A four-state model of the C4–C5 spin correlation in triplet cyclooctatetraene, bounded by hand

Cyclooctatetraene, C₈H₈, is the planar ring CH–CH–CH–CH–CH–CH–CH–CH, numbered 1 to 8 in that order. The ring atoms lie on a circle in the yz plane, with z pointing from its centre to C1 and numbers increasing from +z towards +y, and outside bonds are radial. Its bonds, and their symmetric copies, are C1–C2 = 1.41 and C–H = 1.09 Å. Take the Coulomb Hamiltonian Ĥ of 8 π electrons (48 more are frozen) in 8 orbitals: π₁² π₂² π₃² π₄¹ π₅¹ of Hartree–Fock (ROHF) in cc-pVDZ, and the 3 virtual π combinations closest to the STO-3G space. A is the C4–C5 spin correlation, the scalar product of the π spins on the two atoms, averaged over its D₂h images. Atomic orbitals are the valence STO-3G functions, projected on the active orbitals and Löwdin-orthogonalized.

Keep only the ROHF determinant Φ and the normalized parts π₂ → π₆ of ĤΦ, π₁ → π₅ of AΦ and π₃ → π₇ of ĤΦ. In that order, rounding defines a finite model. With rows separated by semicolons, the energy above Φ's, in 0.01 Eh, is
H = [0, 8, 0, 8; 8, 43, −4, −2; 0, −4, 25, 4; 8, −2, 4, 43],
and A = −0.12098 + 0.001B, with
B = [0, 11, 51, 33; 11, −63, 8, −16; 51, 8, 49, 2; 33, −16, 2, 82].
Enclose ⟨B⟩ in the lowest eigenvector ψ of H, whose eigenvalue is E₀. Bounds are rounded outwards.

The bounds on s² and 2sΔ, and the second proof's energy U, are rounded up before they are used. Widths and the percentage come from the printed numbers.

Without its first row and column, H has Gershgorin discs that start at 43 − 4 − 2 = 37, 25 − 4 − 4 = 17 and 43 − 2 − 4 = 37. By interlacing, its second eigenvalue is at least β = 17. The discs of B give −98 ≤ B ≤ 133. A trial vector with mean energy U and variance σ² is within an angle of ψ whose sine s obeys s² ≤ σ²/(σ² + (β − U)²). If B has mean b and variance Δ² in it, splitting ψ along and across it gives b − 2sΔ − s²(b + 98) ≤ ⟨B⟩ ≤ b + 2sΔ + s²(133 − b).

Φ itself has U = b = 0, σ² = 8² + 8² = 128 and Δ² = 11² + 51² + 33² = 3811. So s² ≤ 128/(128 + 17²) ≈ 0.307, 2sΔ ≤ 68.5, and ⟨B⟩ lies in [−99, 110].

First-order perturbation theory gives (1, −8/43, 0/25, −8/43), and 20 times that rounds to v = (20, −4, 0, −4). Then v·v = 432, Hv = (−64, −4, 0, −4) and Bv = (−176, 536, 980, 396), so U = −1248/432 ≈ −2.88889, σ² = 4128/432 − U² ≈ 1.2099, b = −7248/432 ≈ −16.778 and Δ² = 1435488/432 − b² ≈ 3041. So s² ≤ 1.2099/(1.2099 + 19.889²) ≈ 0.00305, 2sΔ ≤ 6.10, and ⟨B⟩ lies in [−24, −10].

Correcting each entry but the first by its residual over H_ii − U gives (20, −4 + 15.6/45.9, 0/27.9, −4 + 15.6/45.9), and 5 times that rounds to v = (100, −18, 0, −18). Then v·v = 10648, Hv = (−288, 62, 0, 62) and Bv = (−792, 2522, 4920, 2112), so U = −31032/10648 ≈ −2.9143501, σ² = 90632/10648 − U² ≈ 0.018209, b = −162612/10648 ≈ −15.272 and Δ² = 35654692/10648 − b² ≈ 3115. So s² ≤ 0.018209/(0.018209 + 19.914²) ≈ 4.60×10⁻⁵, 2sΔ ≤ 0.758, and ⟨B⟩ lies in [−16.1, −14.5].

A second proof needs no gap. If H + λB − L is positive, its mean in ψ gives λ⟨B⟩ ≥ L − E₀ ≥ L − U, with U = −2.91435 from the last v. Each L is just under the lowest eigenvalue of H + λB, found numerically, at the best of 12 round λ of each sign. For λ = 0.002 and L = −2.94603 that matrix is [2.94603, 8.022, 0.102, 8.066; 8.022, 45.82003, −3.984, −2.032; 0.102, −3.984, 28.04403, 4.004; 8.066, −2.032, 4.004, 46.11003]. Eliminating from the last row up, exactly but shown rounded, leaves [1.535049, 8.377457, −0.598417; 8.377457, 45.730483, −3.80755; −0.598417, −3.80755, 27.69634], then [1.52212, 8.295189; 8.295189, 45.207041], and finally 1.52212 − 8.295189²/45.207041 ≈ 8×10⁻⁶. All pivots are positive, so ⟨B⟩ ≥ (−2.94603 + 2.91435)/0.002 = −15.84.

For λ = −0.002 and L = −2.88428 that matrix is [2.88428, 7.978, −0.102, 7.934; 7.978, 46.01028, −4.016, −1.968; −0.102, −4.016, 27.78628, 3.996; 7.934, −1.968, 3.996, 45.72028]. Eliminating from the last row up, exactly but shown rounded, leaves [1.507465, 8.319514, −0.79544; 8.319514, 45.925569, −3.843995; −0.79544, −3.843995, 27.437025], then [1.484404, 8.208071; 8.208071, 45.387016], and finally 1.484404 − 8.208071²/45.387016 ≈ 6×10⁻⁶. All pivots are positive, so ⟨B⟩ ≤ (−2.88428 + 2.91435)/(−0.002) = −15.035.

The second proof's interval is 2.0 times narrower than the first proof's best. Together they put ⟨B⟩ in [−15.84, −15.035], and this model's ⟨A⟩ in [−0.13682, −0.136015]. Diagonalization (uncertified) gives E₀ = −2.91474, a second eigenvalue of 23.5 against β = 17, and ⟨B⟩ = −15.438, of whose size the width is 5.2%. With all ³B₃g states of these orbitals, ⟨A⟩ would be −0.1954; the bounds cover neither the truncation nor the rounding.